A quantum dot of eleven unit cubes in two layers

Layer 1:
· A · ·
B C D E
F G H ·

Layer 2:
· · · ·
· I · ·
· J K ·

Layers are stacked along z, with x to the right and y up the page. Bound the lowest eigenvalue λ of the continuum −∇² in the union of A to K, with ψ = 0 on its surface. How much does λ rise when one cube is removed?

Bounds, including those on each rise, are rounded outwards (lower ones down, upper ones up). Gaps and rises come from the printed bounds.

Enlarging the dot lowers λ, so the enclosing 4×3×2 box gives λ ≥ π²(1/16 + 1/9 + 1/4) ≥ 4.180. The ball of the same volume 11, with a radius just under 1.3797, lies lower too (Faber–Krahn), so λ ≥ π²/1.3797² ≥ 5.184. Along a wall-to-wall chord of length ℓ, the kinetic energy is at least π²/ℓ² per unit probability. Summed over the axis-parallel chords through a point, 1/ℓ² is 1/16 + 1/9 + 1/4 = 61/144 in C; 1/9 + 1/9 + 1/4 = 17/36 in G; 1/9 + 1/4 + 1/4 = 11/18 in H; 1/4 + 1/4 + 1/4 = 3/4 in J; 1/16 + 1/4 + 1 = 21/16 in B and D; 1/9 + 1/4 + 1 = 49/36 in F; and no less in A, E, I and K. So λ ≥ 61π²/144 ≥ 4.180.

A plane section, which costs at least its own lowest level (certified separately), can replace two of the chords. Each cube then pays for its section and for the chord normal to it.

normal | sections and their lower bounds | a cheapest cube | λ ≥
x | ACGIJ 4.69; DHK 9.58; BF 12.33; E 19.73 | C: 4.69 + π²/16 | 5.30
y | FGHJK 4.69; BCDEI 8.03; A 19.73 | G: 4.69 + π²/9 | 5.78
z | ABCDEFGH 3.20; IJK 9.58 | C: 3.20 + π²/4 | 5.66

The inscribed 3×2×1 box BCDFGH gives λ ≤ 49π²/36 ≤ 13.44. A better trial state mixes the normalized ground states of four boxes, each extended by zero: u₁ on BCDFGH (3×2×1, level 13.44), u₂ on CGIJ (1×2×2, level 14.81), u₃ on GHJK (2×1×2, level 14.81) and u₄ on ACG (1×3×1, level 20.84). Where they overlap, (∫uᵢuⱼ, ∫∇uᵢ·∇uⱼ) is (0.429, 2.60) for u₁u₂; (0.291, 1.77) for u₁u₃; (0.581, 7.00) for u₁u₄; (0.360, 2.67) for u₂u₃; (0.487, 6.53) for u₂u₄; (0.130, 0.778) for u₃u₄. These are rounded to the safe side, and ψ = 10u₁ + 8u₂ + 6u₃ − u₄ has ∫ψ² ≥ 318.148 and ∫|∇ψ|² ≤ 3476.744, so λ ≤ 10.93.

Hersch's method gives each shared face its own number p, and adds p∫ψ² over that face to the energy on one side and −p∫ψ² on the other, which changes nothing in total. Each cube then separates into intervals with these Robin coefficients at their ends (∞ at walls), and λ is at least the lowest cube's level. The table gives each interval's two coefficients and its ground state, with rounded constants and coordinates measured within the cube, and adds up the exact levels, each rounded down.

cube | x ends: ground state | y | z | level ≥
A | (∞, ∞): sin(πx) | (−3.3, ∞): sinh(3.29(1−y)) | (∞, ∞): sin(πz) | 9.86 − 10.83 + 9.86 = 8.89
B | (∞, −2): sinh(1.92x) | (0.2, ∞): sin(1.69(1−y)) | (∞, ∞): sin(πz) | −3.67 + 2.85 + 9.86 = 9.04
C | (2, 1.5): cos(1.63x − 0.89) | (−0.2, 3.3): sin(1.07(1−y) + 0.31) | (∞, 1.6): sin(2.20z) | 2.65 + 1.14 + 4.83 = 8.62
D | (−1.5, 3.3): sinh(1.43(1−x) + 0.47) | (−0.7, ∞): sin(0.921(1−y)) | (∞, ∞): sin(πz) | −2.06 + 0.84 + 9.86 = 8.64
E | (−3.3, ∞): sinh(3.29(1−x)) | (∞, ∞): sin(πy) | (∞, ∞): sin(πz) | −10.83 + 9.86 + 9.86 = 8.89
F | (∞, −1.9): sinh(1.80x) | (∞, −0.2): sin(1.43y) | (∞, ∞): sin(πz) | −3.24 + 2.05 + 9.86 = 8.67
G | (1.9, 0.7): cos(1.40x − 0.94) | (∞, 0.2): sin(1.69y) | (∞, 0.8): sin(1.96z) | 1.95 + 2.85 + 3.83 = 8.63
H | (−0.7, ∞): sin(0.921(1−x)) | (∞, 0.7): sin(1.92y) | (∞, 1): sin(2.03z) | 0.84 + 3.68 + 4.11 = 8.63
I | (∞, ∞): sin(πx) | (−0.7, ∞): sin(0.921(1−y)) | (−1.6, ∞): sinh(1.43(1−z)) | 9.86 + 0.84 − 2.04 = 8.66
J | (∞, 1.3): sin(2.12x) | (∞, 0.7): sin(1.92y) | (−0.8, ∞): sin(0.759(1−z)) | 4.49 + 3.68 + 0.57 = 8.74
K | (−1.3, ∞): sinh(0.978(1−x)) | (∞, ∞): sin(πy) | (−1, ∞): (1−z) | −0.96 + 9.86 = 8.90

Hence λ ≥ 8.62, set by C, which beats the planes' 5.78. Subdividing tightens this. Each row below uses the optimal p on its grid for the lower bound, and Rayleigh–Ritz with piecewise triquadratic functions for the upper one. Graded parts grow as 1:3:5 from both ends.

parts per side | numbers p | functions | lower | upper | gap/upper | time
1 | 14 | 29 | 8.69 | 9.89 | 12% | 8 ms
2 equal | 188 | 435 | 8.90 | 9.67 | 8.0% | 40 ms
4 equal | 1808 | 4487 | 9.19 | 9.58 | 4.1% | 0.3 s
4 graded | 1808 | 4487 | 9.29 | 9.55 | 2.7% | 0.3 s
6 graded | 6444 | 16379 | 9.40 | 9.54 | 1.5% | 2.5 s

Removing a cube can only raise λ. The same method encloses the new level, here for seven of the cubes, favouring the well-occupied ones, beside the (uncertified) probability that each held before. Rises are measured from [9.40, 9.54].

removed | probability | lower | upper | rise
A | 0.4% | 9.46 | 9.70 | at most 3.2%
B | 2.6% | 9.93 | 10.19 | 4.0% to 8.5%
C, which cuts off A | 27% | 13.08 | 13.36 | 37% to 43%
D, which cuts off E | 5.0% | 10.52 | 10.79 | 10% to 15%
G | 31% | 14.50 | 15.03 | 51% to 60%
H | 10% | 10.89 | 11.22 | 14% to 20%
J | 12% | 11.60 | 11.88 | 21% to 27%